Bounds on the spin states of an octahedral d⁵ complex

The cluster has seven orbitals and nine electrons, with model parameters in eV:
- ion A: orbitals xz, yz, xy, z² and x²−y² at ε = −20.6, with z² and x²−y² raised by 1.5; U = 6, J = 0.8
- ligand L: orbitals z² and x²−y² at ε = 0; no interaction
Each atom has Σ εᵢnᵢ + U Σ nᵢ↑nᵢ↓, plus Kanamori's (U − 5J/2)nᵢnⱼ − 2J Sᵢ·Sⱼ + J(c†ᵢ↑c†ᵢ↓cⱼ↓cⱼ↑ + h.c.) for each pair of its orbitals. The hopping −t Σσ (c†ᵢσ cⱼσ + h.c.) has t = 1.7 for A(z²)–L(z²) and A(x²−y²)–L(x²−y²). Ligand orbitals are named after the d orbitals whose symmetry they share.

E(S) is this finite model's lowest energy with total spin S, measured from −64 eV, the rounded minimum without hopping. Which spin is lowest, and how much of the Hilbert space does a proof need?

Bounds are rounded outwards (lower ones down, upper ones up, after a tiny safety margin that can shift even round values). Unless stated otherwise, differences and percentages come from the printed numbers, and those marked ≤ are rounded up.

Write n(s) for an atom with n electrons and spin s. The atomic multiplets used below are
- A: 5(5/2) at −64; 5(3/2) at −60.9; 5(1/2) at −59.539; 6(2) at −61 and −59.5; 6(1) at −58.811, −57.8 and −56.678; 6(0) at −57.211; 7(3/2) at −54.4 and −52.9; 7(1/2) at −52
- L: 0 for any filling

Sort the states of spin S into classes by the multiplet on each atom. If a state's parts have lengths xₖ, then ⟨H⟩ ≥ Σ fₖxₖ² − 2Σ τₖₗxₖxₗ, where fₖ is class k's atomic energy and τₖₗ, for l < k, is the norm of the hopping between two classes. So this comparison matrix's lowest eigenvalue bounds E(S) from below. H also conserves the parity of the electron count in each of {A(z²), L(z²)}, {A(x²−y²), L(x²−y²)}, A(xz), A(yz) and A(xy), so each parity sector can have its own matrix, and E(S) is at least the least of their bounds. Numerically a lowest state lies in (even, even, even, even, odd) for S = 1/2, (odd, even, odd, odd, even) for S = 3/2 and (odd, odd, odd, odd, odd) for S = 5/2. There the matrix has 20 classes for S = 1/2, 10 classes for S = 3/2 and three classes for S = 5/2, of which the table lists the main ones.

class | A L | f | τ to earlier rows, S = 1/2 | τ to earlier rows, S = 3/2 | τ to earlier rows, S = 5/2 | x² at the bound, S = 5/2 | true weight
1 | 5(5/2) 4(0) | 0 | no such state | no such state | – | 0.819 | 0.819
2 | 6(2) 3(1/2) | 3 | no such state | – | no such state | – | –
3 | 5(3/2) 4(0) | 3.1 | no such state | 1.84 to 2 | no such state | – | –
4 | 5(1/2) 4(0) | 4.461 | – | no such state | no such state | – | –
5 | 6(2) 3(1/2) | 4.5 | no such state | no such state | 2.40 to 1 | 0.176 | 0.176
6 | 6(1) 3(1/2) | 5.189 | 2.86 to 4 | no such state | no such state | – | –
7 | 6(1) 3(1/2) | 6.2 | no such state | 1.84 to 3 | no such state | – | –
8 | 6(0) 3(1/2) | 6.789 | 1.65 to 4 | no such state | no such state | – | –
9 | 6(1) 3(1/2) | 7.322 | no such state | 1.23 to 3 | no such state | – | –
10 | 7(3/2) 2(1) | 9.6 | 2.68 to 6 | no such state | no such state | – | –
11 | 7(3/2) 2(0) | 11.1 | no such state | 2.33 to 2, 1.70 to 7, 1.36 to 9 | no such state | – | –
12 | 7(3/2) 2(1) | 11.1 | no such state | 1.04 to 2, 1.74 to 7, 1.01 to 9 | no such state | – | –
13 | 7(1/2) 2(0) | 12 | 2.01 to 6, 1.64 to 8 | no such state | no such state | – | –
14 | 7(1/2) 2(1) | 12 | 0.820 to 6, 2.46 to 8 | no such state | no such state | – | –
the rest | … | … | … | … | … | 0.005 | 0.005

With their entries unrounded, the whole matrices' lowest eigenvalues are at least 0.5693, 0.0502 and −1.1133. Next, keep all states below a cut in f. Alone they give an upper bound. Keeping their coupling to the rest, whose own block is replaced by floors from its comparison matrix, gives a lower bound. For S = 5/2 the cuts keep 1, 11, 14 and 21 of 21 states. The last row is a verified diagonalization, and the others took 1.4 s in all.

method | E(1/2) | E(3/2) | E(5/2)
classes by charge alone | ≥ 0.323 | ≥ −0.558 | ≥ −1.466
classes by multiplet | ≥ 0.358 | ≥ 0.050 | ≥ −1.114
classes by multiplet and parity | ≥ 0.569 | ≥ 0.050 | ≥ −1.114
cut at 1 eV | ≥ 0.569 | ≥ 0.050 | [−1.114, 0.001]
cut at 6 eV | [0.569, 1.944] | [0.050, 1.206] | [−1.114, −1.042]
cut at 10 eV | [0.569, 1.257] | [0.195, 0.721] | [−1.114, −1.042]
cut at 16 eV | [0.718, 0.823] | [0.250, 0.267] | [−1.114, −1.113]
all states | [0.7492, 0.7493] | [0.2503, 0.2504] | [−1.1133, −1.1132]

For S = 5/2 the multiplet bound in the sector shown is tight to 10⁻⁶ eV before rounding. The ground state is a sextet, and the quartet is 1363.5 to 1363.7 meV higher. Given its upper bound, the rows down to classes by charge alone already exclude the other spins shown.

With every hopping scaled, the bound by multiplet and parity and a numerical eigenvector give these brackets.

factor | E(1/2) | E(3/2) | E(5/2) | width/|E(5/2)|
0.25 | [3.9308, 3.9363] | [2.5139, 2.5182] | [−0.07939, −0.07938] | ≤0.02%
0.5 | [2.974, 3.010] | [1.830, 1.863] | [−0.30773, −0.30772] | ≤0.01%
1.5 | [−2.238, −1.825] | [−2.133, −1.636] | [−2.22424, −2.22423] | ≤0.01%
2 | [−5.284, −4.594] | [−4.556, −3.698] | [−3.51406, −3.51405] | ≤0.01%